Completing the square for a quartic double well

(a) A particle on the line has H = −d²/dx² + V with V = 2x⁴ + 4x³ − x² (ħ²/2m = 1). E₀ is its lowest energy. Bound E₀ from below by factorizing H, and from above by a trial state.
(b) As in (a), with V = 4x⁴ + 4x³ − x².
(c) As in (a), with V = 9x⁴ + 4x³ − x².

Bounds are rounded outwards (lower ones down, upper ones up). Gaps, and the percentages by which bounds miss, come from the rounded numbers as printed.

(a) For real W(x), integrating ‖ψ′ + Wψ‖² by parts gives H = A†A + U, with A = d/dx + W and U = V + W′ − W². As A†A ≥ 0, E₀ ≥ inf U, and a number lies under U if the difference can be written with no negative term.

With W = ax², U = (2 − a²)x⁴ + 4x³ − x² + 2ax, and inf U is largest near a = −0.215. For W = −x²/4,
  W′ = −x/2 and W² = x⁴/16
  U = 31x⁴/16 + 4x³ − x² − x/2
  U + 23/4 = 31x⁴/16 + 4x³ − x² − x/2 + 23/4 = (31/16)(x² + 32x/31 − 6/5)² + (983/620)(x + 1333/983)² + 4373/98300 ≥ 0
so E₀ ≥ −23/4 = −5.75.

With W = bx² + a, U = (2 − b²)x⁴ + 4x³ − (2ab + 1)x² + 2bx − a², and inf U is largest near a = 1.78 and b = −0.803. For W = 9/5 − 4x²/5,
  W′ = −8x/5 and W² = 16x⁴/25 − 72x²/25 + 81/25
  U = 34x⁴/25 + 4x³ + 47x²/25 − 8x/5 − 81/25
  U + 173/50 = 34x⁴/25 + 4x³ + 47x²/25 − 8x/5 + 11/50 = (34/25)(x² + 25x/17 − 2/5)² + 57x²/2125 + 3/1250 ≥ 0
so E₀ ≥ −173/50 = −3.46.

Upper bound. The mean energy of any trial state is at least E₀. Take ψ = φ = e^(−3(x + 3/2)²/2), so that ψ′/φ = −3x − 9/2. Averaging over the normalized φ², x is Gaussian with mean −3/2 and variance 1/6, so ⟨x⟩ = −3/2, ⟨x²⟩ = 29/12, ⟨x³⟩ = −33/8 and ⟨x⁴⟩ = 355/48. Then
  kinetic = ⟨9x² + 27x + 81/4⟩ = 87/4 − 81/2 + 81/4 = 3/2
  potential = ⟨2x⁴ + 4x³ − x²⟩ = 355/24 − 33/2 − 29/12 = −33/8
and E₀ ≤ 3/2 − 33/8 = −21/8 < −2.62.

So −3.46 ≤ E₀ ≤ −2.62, a gap of 27% of the zero-point energy (3.11). Numerically (uncertified) E₀ ≈ −2.762. On the same scale the lower bounds −5.75 and −3.46 miss it by 96% and 22%, and the upper by 4.6%. In the numerical state, and for the last W, ⟨A†A⟩ makes up 6% of E₀ + 173/50 and ⟨U + 173/50⟩ the other 94%.

(b) With W = ax², U = (4 − a²)x⁴ + 4x³ − x² + 2ax, and inf U is largest near a = −0.568. For W = −x²/2,
  W′ = −x and W² = x⁴/4
  U = 15x⁴/4 + 4x³ − x² − x
  U + 2/5 = 15x⁴/4 + 4x³ − x² − x + 2/5 = (15/4)(x² + 8x/15 − 3/10)² + (11/60)(x + 6/11)² + 7/880 ≥ 0
so E₀ ≥ −2/5 = −0.4.

With W = kx² + bx + a, U = (4 − k²)x⁴ + (4 − 2bk)x³ − (2ak + b² + 1)x² + (2k − 2ab)x + b − a², and inf U is largest near a = 0.495, b = 0.836 and k = −0.431. For W = −x²/2 + 3x/4 + 1/2,
  W′ = 3/4 − x and W² = x⁴/4 − 3x³/4 + x²/16 + 3x/4 + 1/4
  U = 15x⁴/4 + 19x³/4 − 17x²/16 − 7x/4 + 1/2
  U = (15/4)(x² + 19x/30 − 7/20)² + (7/120)(x − 3/4)² + 1/128 ≥ 0
so E₀ ≥ 0.

Upper bound. Take ψ = φ = e^(−(x + 1/3)²), so that ψ′/φ = −2x − 2/3. Averaging over the normalized φ², x is Gaussian with mean −1/3 and variance 1/4, so ⟨x⟩ = −1/3, ⟨x²⟩ = 13/36, ⟨x³⟩ = −31/108 and ⟨x⁴⟩ = 475/1296. Then
  kinetic = ⟨4x² + 8x/3 + 4/9⟩ = 13/9 − 8/9 + 4/9 = 1
  potential = ⟨4x⁴ + 4x³ − x²⟩ = 475/324 − 31/27 − 13/36 = −7/162
and E₀ ≤ 1 − 7/162 = 155/162 < 0.96.

So 0.00 ≤ E₀ ≤ 0.96, a gap of 49% of the zero-point energy (1.96). Numerically (uncertified) E₀ ≈ 0.860. On the same scale the lower bounds −0.40 and 0.00 miss it by 64% and 44%, and the upper by 5.1%. In the numerical state, and for the last W, ⟨A†A⟩ makes up 22% of E₀ and ⟨U⟩ the other 78%.

(c) With W = ax, U = 9x⁴ + 4x³ − (a² + 1)x² + a, and inf U is largest near a = 1.38. For W = x,
  W′ = 1 and W² = x²
  U = 9x⁴ + 4x³ − 2x² + 1
  U − 11/20 = 9x⁴ + 4x³ − 2x² + 9/20 = 9(x² + 2x/9 − 1/6)² + (5/9)(x + 3/5)² ≥ 0
so E₀ ≥ 11/20 = 0.55.

With W = bx + a, U = 9x⁴ + 4x³ − (b² + 1)x² − 2abx + b − a², and inf U is largest near a = 0.290 and b = 1.82. For W = 3x/2 + 1/4,
  W′ = 3/2 and W² = 9x²/4 + 3x/4 + 1/16
  U = 9x⁴ + 4x³ − 13x²/4 − 3x/4 + 23/16
  U − 1 = 9x⁴ + 4x³ − 13x²/4 − 3x/4 + 7/16 = (x + 7/12)²[9(x − 13/36)² + 779/8568] + (3/476)(x − 77/72)² ≥ 0
so E₀ ≥ 1.

Upper bound. Take ψ = φ = e^(−3(x + 1/6)²/2), so that ψ′/φ = −3x − 1/2. Averaging over the normalized φ², x is Gaussian with mean −1/6 and variance 1/6, so ⟨x⟩ = −1/6, ⟨x²⟩ = 7/36, ⟨x³⟩ = −19/216 and ⟨x⁴⟩ = 145/1296. Then
  kinetic = ⟨9x² + 3x + 1/4⟩ = 7/4 − 1/2 + 1/4 = 3/2
  potential = ⟨9x⁴ + 4x³ − x²⟩ = 145/144 − 19/54 − 7/36 = 199/432
and E₀ ≤ 3/2 + 199/432 = 847/432 < 1.961.

So 1.000 ≤ E₀ ≤ 1.961, a gap of 46% of the zero-point energy (2.08). Numerically (uncertified) E₀ ≈ 1.8841. On the same scale the lower bounds 0.550 and 1.000 miss it by 64% and 43%, and the upper by 3.7%. In the numerical state, and for the last W, ⟨A†A⟩ makes up 34% of E₀ − 1 and ⟨U − 1⟩ the other 66%.